The spinless Salpeter equation for a particle of mass 5 in a sum of two powers

In the continuum in three dimensions (ħ = c = 1), H = √(p² + 25) + V(r), with V = r^(3/2) + 0.2r. Bound the lowest level E for ℓ = 0, 1 and 3. Gaps are relative to the kinetic energy, without the rest mass.

Bounds are rounded outwards (lower ones down, upper ones up). Gaps and other percentages come from the printed numbers.

Two local substitutes for the root give lower bounds. One is Herbst's inequality, which in the sector ℓ is |p| ≥ C/r with C = 2Γ(ℓ/2 + 1)²/Γ(ℓ/2 + ½)². It's applied after √(p² + 25) ≥ s|p| + 5√(1 − s²) for any s in [0, 1]. The other uses that the square root is operator monotone: for any φ(r), 25 + p² ≥ M = 25 + φ′ + (2ℓ + 2)φ/r − φ², so H ≥ V + √M if M ≥ 0. From above, the root lies below each tangent (25 + p² + μ²)/(2μ), which gives a Schrödinger operator, and Ritz's method can take it exactly in momentum space. All bounds are proved in interval arithmetic. Brackets show the gap to the best bound on the other side.

For ℓ = 0, where the kinetic energy is about 0.474 (uncertified):
- With C = 2/π and s = 0.3, V + 0.3C/r ≥ 0.8103, with its minimum at r ≈ 0.41, and the mass adds about 4.769696, so E ≥ 5.579 (111%).
- φ = 3.93r/√(1 + r²) gives M = 25 + 11.79/√(1 + r²) − 15.4449r²/(1 + r²) − 3.93r²/(1 + r²)^(3/2) and E ≥ 6.065 (8.4%), tightest at r ≈ 0 and 0.72.
- φ = 3r/√(1 + r²) + 2r/(2 + r) gives M = 25 + 9/√(1 + r²) + 6/(2 + r) − 9r²/(1 + r²) − 12r²/((2 + r)√(1 + r²)) − 2r/(2 + r)² − 4r²/(2 + r)² − 3r²/(1 + r²)^(3/2) and E ≥ 6.071 (7.2%), tightest at r ≈ 0.69.
- The best φ solves a Klein–Gordon problem: a validated node count shows 25 + p² ≥ max(6.1037 − V, 0)², so E ≥ 6.1037 (0.28%).
- The nonrelativistic tangent μ = 5 adds 5 to the level of p²/10 + V, at most 1.13918, so E ≤ 6.1392 (7.5%).
- The tangent μ = 5.47 adds about 5.02019 to the level of p²/10.94 + V, at most 1.09773, so E ≤ 6.1180 (3.0%).
- The radial function e^(−2.4r) has ⟨V⟩ ≈ 0.67803 and ⟨p²⟩ = 5.76, so Jensen's inequality would put its kinetic term below 5.54617. Its momentum density, ∝ p²/(p² + 5.76)⁴, gives about 5.50468, so E ≤ 6.1828 (17%).
- Polynomials of 4, 6 and 8 terms times e^(−8r) give E ≤ 6.15193, 6.10540 and 6.10505 (1.4 s).
So 6.1037 ≤ E ≤ 6.10505, a gap of 0.28%. The last Ritz step gained 26% of that.

For ℓ = 1, where the kinetic energy is about 0.737 (uncertified):
- With C = π/2 and s = 0.43, V + 0.43C/r ≥ 1.6899, with its minimum at r ≈ 0.68, and the mass adds about 4.5141, so E ≥ 6.204 (67%).
- φ = 15.4r/(4 + r²) gives M = 25 + 77/(4 + r²) − 267.96r²/(4 + r²)² and E ≥ 6.647 (6.6%), tightest at r ≈ 1.0.
- φ = 7r/(4 + r²) + 4.7r/(2 + r) gives M = 25 + 23.5/(2 + r) + 35/(4 + r²) − 4.7r/(2 + r)² − 22.09r²/(2 + r)² − 65.8r²/((2 + r)(4 + r²)) − 63r²/(4 + r²)² and E ≥ 6.665 (4.2%), tightest at r ≈ 0.86.
- The best φ gives E ≥ 6.6942 (0.21%).
- The nonrelativistic tangent μ = 5 adds 5 to the level of p²/10 + V, at most 1.76338, so E ≤ 6.7634 (9.4%).
- The tangent μ = 5.74 adds about 5.04770 to the level of p²/11.48 + V, at most 1.66539, so E ≤ 6.7131 (2.6%).
- The radial function r e^(−3r) has ⟨V⟩ ≈ 0.98284 and ⟨p²⟩ = 9, so Jensen's inequality would put its kinetic term below 5.83096. Its momentum density, ∝ p⁴/(p² + 9)⁶, gives about 5.78560, so E ≤ 6.7685 (10%).
- Polynomials of 4, 6 and 8 terms times r e^(−6r) give E ≤ 6.696357, 6.695778 and 6.695770 (1.6 s).
So 6.6942 ≤ E ≤ 6.695770, a gap of 0.21%. The last Ritz step gained 0.51% of that.

For ℓ = 3, where the kinetic energy is about 1.22 (uncertified):
- With C = 9π/8 and s = 0.56, V + 0.56C/r ≥ 3.17, with its minimum at r ≈ 1.1, and the mass adds about 4.142, so E ≥ 7.31 (36%).
- φ = 16r/(4 + r²) gives M = 25 + 144/(4 + r²) − 288r²/(4 + r²)² and E ≥ 7.674 (6.0%), tightest at r ≈ 1.2.
- φ = 4.6r/(4 + r²) + 2.74r e^(−0.2r) gives M = 25 + 24.66e^(−0.2r) − 0.548r e^(−0.2r) − 7.5076r²e^(−0.4r) + 41.4/(4 + r²) − 25.208r²e^(−0.2r)/(4 + r²) − 30.36r²/(4 + r²)² and E ≥ 7.724 (1.9%), tightest at r ≈ 1.2.
- The best φ gives E ≥ 7.7450 (0.14%).
- The nonrelativistic tangent μ = 5 adds 5 to the level of p²/10 + V, at most 2.90212, so E ≤ 7.9022 (13%).
- The tangent μ = 6.2 adds about 5.11613 to the level of p²/12.4 + V, at most 2.65369, so E ≤ 7.7699 (2.0%).
- The radial function r³ e^(−3.8r) has ⟨V⟩ ≈ 1.57836 and ⟨p²⟩ = 14.44, so Jensen's inequality would put its kinetic term below 6.28013. Its momentum density, ∝ p⁸/(p² + 14.44)¹⁰, gives about 6.23210, so E ≤ 7.8105 (5.4%).
- Polynomials of 4, 6 and 8 terms times r³ e^(−8r) give E ≤ 7.775923, 7.746754 and 7.746722 (2.0 s).
So 7.7450 ≤ E ≤ 7.746722, a gap of 0.14%. The last Ritz step gained 1.9% of that.

The step from ℓ = 0 to ℓ = 1 is therefore between 0.5891 and 0.5921.